Temple and Schur bounds for Cu₅ as a ring of 5 with second-neighbour bonds

All 5 sites are Cu²⁺ (s = 1/2). H = Σ J Sᵢ·Sⱼ over 10 bonds (model values, cm⁻¹):
J = 20 on 1–4, 2–4, 2–5, 3–5
J = −20 on 1–2, 1–5, 2–3, 3–4, 4–5
J = 16 on 1–3
Bound E(S), the lowest energy of total spin S, and find the ground state's spin.

Bounds are rounded outwards (lower ones down, upper ones up), and the squared elements w and the terms of Schur's sum are rounded up. Errors and differences come from the printed numbers.

With S(…) summing spins, H is H₀ = −20 S₁·S₂ + 20 S(1,2)·S₄ + 20 S₃·S₅ − 20 S(1,2,4)·S(3,5) plus V = 36 S₁·S₃ + 40 S₂·S₅. If S(1,2), S(1,2,4) and S(3,5) have spins a, b and c, H₀ has Kambe's levels ε = −20 a(a+1) + 20 b(b+1) + 20 c(c+1) − 10 S(S+1) − 7.5. Piece by piece,
  36 S₁·S₃ ≥ −36×(1/2)×(1/2 + 1) = −27
  40 S₂·S₅ ≥ −40×(1/2)×(1/2 + 1) = −30
So V ≥ −27 − 30 = −57.

By Weyl, a sector's nth level is at least its nth ε − 57; ρ is this bound for n = 2. Its first Kambe state has ⟨H⟩ = η ≥ E, where each bond of V adds J × projection factors × the dot product of the groups it joins. V's squared elements w to other states follow from 6j symbols, and only nonzero ones are listed. Temple gives E ≥ η − Σw/(ρ − η) if η < ρ. The Schur complement gives E ≥ L if L < ρ and Σ w/(ε − 57 − L) ≤ η − L.

S = 1/2, 5 multiplets: (a, b, c) = (1, 1/2, 0) at ε = −40, (0, 1/2, 0) at 0, (1, 1/2, 1) at 0, (0, 1/2, 1) at 40, …
  η = −40 + 0 + 0 = −40, and ρ = −57.
  To (1, 1/2, 1) at 0: w = (36 − 40)²×1/12 < 1.334
  To (0, 1/2, 1) at 40: w = (36 + 40)²×1/16 = 361
  To (1, 3/2, 1) at 60: w = (36 − 40)²×1/24 < 0.6667
  Temple fails, as η ≥ ρ.
  Schur: L = −57.17 works, as 1.334/0.17 + 361/40.17 + 0.6667/60.17 ≤ 7.848 + 8.987 + 0.012 = 16.847 ≤ 17.17.

S = 3/2, 4 multiplets: (a, b, c) = (1, 1/2, 1) at ε = −30, (1, 3/2, 0) at −10, (0, 1/2, 1) at 10, (1, 3/2, 1) at 30.
  η = −30 + 36×(2/3)×(1/2)×(1/2) + 40×(2/3)×(1/2)×(1/2) = −52/3, between −17.334 and −17.333, and ρ = −67.
  To (1, 3/2, 0) at −10: w = (36 − 40)²×1/48 < 0.3334
  To (0, 1/2, 1) at 10: w = (36 − 40)²×1/48 < 0.3334
  To (1, 3/2, 1) at 30: w = (36 + 40)²×5/144 < 200.6
  Temple fails, as η ≥ ρ.
  Schur: L = −67.01 works, as 0.3334/0.01 + 0.3334/20.01 + 200.6/40.01 ≤ 33.34 + 0.017 + 5.014 = 38.371 ≤ 49.676.

S = 5/2, 1 multiplet: (a, b, c) = (1, 3/2, 1) at ε = −20.
  η = −20 + 36×(1/3)×(1/2)×(3/2) + 40×(1/3)×(1/2)×(3/2) = −1, which is E.

Diagonalization certifies −44.579 ≤ E(1/2) ≤ −44.578. Errors from that upper end, relative to η − E ≈ −40 + 44.578 = 4.578, with Schur and Ritz keeping the lowest Kambe states exactly:
  Weyl: ≥ −97 (1145%)
  1 state: ≥ −57.17 (275%), ≤ −40 (100%)
  3 states: ≥ −50.89 (138%), ≤ −40.22 (95.2%)
  4 states: ≥ −45.84 (28%), ≤ −44.45 (2.8%)

That leaves S = 1/2 and 3/2 open. With every sector diagonalized, E(1/2) ≤ −44.578 and any other spin has E ≥ −23.361, so 1/2 is lowest, by at least 21.217 cm⁻¹.